Young-diagram inequalities for the SU(3) isosceles triangular tube

For each n ∈ ℤ, the sites aₙ, bₙ and cₙ have three states (colours), P swaps two sites, and

H = Σₙ [2 [P(aₙ, aₙ₊₁) + P(bₙ, bₙ₊₁) + P(cₙ, cₙ₊₁)] + P(aₙ, bₙ) + P(bₙ, cₙ) + 4 P(aₙ, cₙ)].

Bound the ground-state energy per cell, e, in exact rationals.

Bounds and percentage ranges are rounded outwards (lower ends down, upper ends up), but values after ≈ are rounded to the nearest. The gap and percentages come from the printed bounds.

Averaged over n, let x = ⟨P(aₙ, aₙ₊₁) + P(cₙ, cₙ₊₁)⟩/2, y = ⟨P(bₙ, bₙ₊₁)⟩, z = ⟨P(aₙ, bₙ) + P(bₙ, cₙ)⟩/2 and u = ⟨P(aₙ, cₙ)⟩, so that e = 4x + 2y + 2z + 4u. A block here is two groups of sites, with one coupling inside each and one between them. The sum P(A) of all swaps in a group equals Σ(column − row) over the boxes of its Young diagram, which has at most three rows and is written by row lengths. The swaps across are P(A; B) = P(A ∪ B) − P(A) − P(B), and α⊗β → γ gives the diagrams of A, B and A ∪ B. A block's lowest level, averaged over its images under the lattice's symmetries, is a linear inequality on the means, and a linear program combines these.

Single bonds give x ≥ −1, y ≥ −1, z ≥ −1 and u ≥ −1, so e ≥ −4 − 2 − 2 − 4 = −12. Such blocks of three gain nothing in x, y, z and u alone.

Blocks of four sites:
- P(a₁, b₂; b₁, a₂) is least for [11]⊗[2] → [211], at −2 + 1 − 1 = −2, tied with [2]⊗[11] → [211] and [2]⊗[2] → [22], so x + y + 2z ≥ −2 (the last optimum had −4).
- P(a₁, c₂; c₁, a₂) is least for [11]⊗[2] → [211], at −2 + 1 − 1 = −2, tied with [2]⊗[11] → [211] and [2]⊗[2] → [22], so x + u ≥ −1 (was −2).
- P(b₁, a₂, b₃; b₂) is least for [21]⊗[1] → [211], at −2 − 0 = −2, so 2y + z ≥ −2 (was −3).
Then e = (2/3)(x + y + 2z) + (10/3)(x + u) + (2/3)(2y + z) + (2/3)u ≥ −4/3 − 10/3 − 4/3 − 2/3 = −20/3 ≈ −6.6667. An optimal point is x = 0, y = −2/3, z = −2/3, u = −1.

Blocks of five sites:
- P(b₁, a₂, c₂, b₃; b₂) is least for [22]⊗[1] → [221], at −2 − 0 = −2, tied with [31]⊗[1] → [311], so y + z ≥ −1 (was −4/3).
Then e = 4(x + u) + 2(y + z) ≥ −4 − 2 = −6. An optimal point is x = 0, y = −1, z = 0, u = −1. Such blocks of six gain nothing in x, y, z and u alone.

All two-group blocks of up to six among seven consecutive sites (ordered a₁, b₁, c₁, a₂, …), with 10 unknowns, stay at −6.

From above, take products of antisymmetrized blocks. A swap is −1 inside one, and between blocks its mean is the chance of equal colours. Periods of 1, 2, 3 and 4 cells were searched.
- Single sites, repeated every two cells: give colour 1 to a₁, c₂, colour 2 to b₁, a₂ and colour 3 to c₁, b₂. Then x = 0, y = 0, z = 0 and u = 0, so e ≤ 0.
- Pairs, repeated every three cells: antisymmetrize a₁c₁ in colours {1, 2}, a₂c₂ in colours {1, 3}, b₂b₃ in colours {1, 2} and a₃c₃ in colours {2, 3}; give colour 3 to b₁. Then x = 1/4, y = (2×0 − 1)/3 = −1/3, z = (2×0 + 4×1/4)/6 = 1/6 and u = −1, so e ≤ −10/3 ≈ −3.3333.
- Up to three sites, repeated every cell: antisymmetrize a₁b₁c₁ in a singlet. Then x = 1/3, y = 1/3, z = −1 and u = −1, so e ≤ −4.

Numerically, weighted clusters of 9 sites certify e ≥ −5.750 (2 s for the best cluster tried), and a matrix-product state of bond dimension 32 certifies e ≤ −5.486 (6 s). The gap between the rational bounds −6 and −4 is 2.00, about 21% of the best upper bound's depth below the infinite-temperature energy of 4. By the numerical bounds, the rational lower bound's own error is 12 to 26% of that gap.

The matrix-product state has x = 0.049, y = −0.344, z = −0.594 and u = −0.952 (uncertified).

With coupling J on the u bonds, e = 4x + 2y + 2z + Ju. The inequalities above give:

J | optimal x, y, z, u | e ≥
0 to 4 | −1, −1, 0, 0 | −6
4 to 8 | 0, −1, 0, −1 | −2 − J